Zero-point energy of ¹¹B³⁵Cl from local energies

The ³Π state of ¹¹B³⁵Cl, not rotating and with electron spin ignored, is modelled in cm⁻¹ on the whole line by

H = −6.523 d²/dx² + V, V = 31590y² + 1000y³ + 1000y⁴, y = 1 − e⁻ˣ < 1.

Here x = 1.8(r − 1.708) for a bond length r in Å, and the reduced mass 8.3732 u gives the kinetic coefficient K = 6.523. V was fitted to CCSD(T)/def2-TZVPP energies from 1.48 to 2.11 Å (rms error 2 cm⁻¹ about its unrounded minimum) and made to keep a single well outside that range; the rounded numbers define H.

Enclose the lowest eigenvalue E₀, and test the spectroscopic formulas for ¹¹B³⁵Cl against it. All claims are about this model, not about experiment.

Bounds, including any figure marked "at least", are rounded outwards (lower ones down, upper ones up). Slacks and percentages come from the printed numbers.

Expanding, V = 31590(x² − 0.9683x³ + 0.5675x⁴ + …). Perturbation theory then gives levels Y₀₀ + ωₑ(v + ½) − ωₑxₑ(v + ½)², with ωₑ = 2√(6.523·31590) = 907.880102, ωₑxₑ = 5.915788 and Dunham's constant Y₀₀ = 0.050192.

A Morse curve D(y − η)² has levels (2v + 1)√(KD)(1 − η) − K(v + ½)². With D = 31361 and η = −0.00017, V minus that curve is about −0.0009063 − 10.66y + 229y² + 1000y³ + 1000y⁴, which is at least −0.12 (lowest at y = 0.020). So

E₀ ≥ √(6.523·31361)·1.00017 − 6.523/4 − 0.12 ≥ 450.6.

For A = d/dx + W(y), H = K A†A + U with U = V − KW² + K(1 − y)dW/dy, so E₀ ≥ min U. A linear W repeats the Morse comparison. A term wy² in W would cancel the 1000y³ at w ≈ 1.10, and keeps U bounded below for |w| < √(1000/6.523) = 12.4. Take

W = −0.48419 + 69.6y + 1.1y²,
U ≈ 452.472 − 0.004905y − 15.86y² + 1.198y³ + 992.1y⁴.

U has minima 452.408 at y = −0.090 and 452.409 at y = 0.089, so E₀ ≥ 452.40. That removes 94% of the Morse bound's slack. It is still 0.11 under the best upper bound below, 452.510593. In an uncertified grid solution the discarded K⟨A†A⟩ accounts for 6.0×10⁻⁵ cm⁻¹, and the rest is the mean of U above the bound.

From above, take φ = exp(−69.12x − 69.6e⁻ˣ). Integrating by parts, 139.2⟨yⁿ⁺¹⟩ = (0.96 − n)⟨yⁿ⟩ + n⟨yⁿ⁻¹⟩, so ⟨y⟩ = 0.006897, ⟨y²⟩ = 0.00718192628, ⟨y³⟩ = 4.5430×10⁻⁵ and ⟨y⁴⟩ = 0.000154117. The kinetic energy is 6.523·69.12/2, and

E₀ ≤ ⟨H⟩ ≈ 225.434880 + 226.877051 + 0.045430 + 0.154117, at most 452.51148.

The local energy Hφ/φ ≈ 452.5 − 18.16y − 8.456y² + 1000y³ + 1000y⁴ has variance σ² = 2.1176. Also V ≥ 31400(y + 0.0005)² − 1, which puts E₁ above 1342. Temple's inequality, E₀ ≥ ⟨H⟩ − σ²/(E₁ − ⟨H⟩), then lowers ⟨H⟩ by 2.1176/(1342 − 452.51148) ≈ 0.002381, to E₀ ≥ 452.50909.

Now multiply φ by a polynomial F(y). Any positive ψ gives Barta's bound E₀ ≥ min Hψ/ψ, which is the factorization with W = −ψ′/ψ; a linear program chooses F for it. Temple's bound uses the F of lowest energy (Ritz's). Each slack is the distance below 452.510593, relative to the anharmonic shift |E₀ − ωₑ/2| = 1.43.

degree ≤ | Barta | slack | Temple | slack | Ritz (upper) | time
0 | 355.8 | 6760% | 452.50909 | 0.11% | 452.51148 | 300 ms
2 | 451.1 | 99% | 452.5090 | 0.11% | 452.51140 | 400 ms
4 | 452.30 | 15% | 452.510585 | 0.00056% | 452.510595 | 500 ms
6 | 452.5034 | 0.50% | 452.510592 | 7.0×10⁻⁵% | 452.510593 | 700 ms
8 | 452.51029 | 0.021% | 452.510592 | 7.0×10⁻⁵% | 452.510593 | 1.3 s

Barta's certificate for degree ≤ 6 is F = 1 + 0.004429y − 0.00038y² − 0.3628y³ − 0.549y⁴ − 0.366y⁵ + 0.274y⁶. Its local energy dips to 452.50402 at y = −0.173, 452.50352 at y = −0.019 and 452.50344 at y = 0.123, while φ has an rms width of 0.084 in y. Sturm's theorem shows that neither F nor (H − 452.5034)(Fφ)/φ has a root with y ≤ 1.

Barta's bound passes Temple's for φ alone at degree 8. For ¹¹B³⁵Cl the best enclosure is 452.510592 ≤ E₀ ≤ 452.510593 cm⁻¹. Hence ωₑ/2 = 453.94 is too high by at least 1.4, ωₑ/2 − ωₑxₑ/4 = 452.4611 is too low by at least 0.049 and ωₑ/2 − ωₑxₑ/4 + Y₀₀ = 452.511296 is too high by at least 0.00070.

Gaps and ratios use the printed bounds unless stated. Intermediate decimals and uncertified values are each rounded from full precision, but the tested formulas use the printed constants. The final lower bound is the table's at degree 6, and the worked certificates are lower rungs.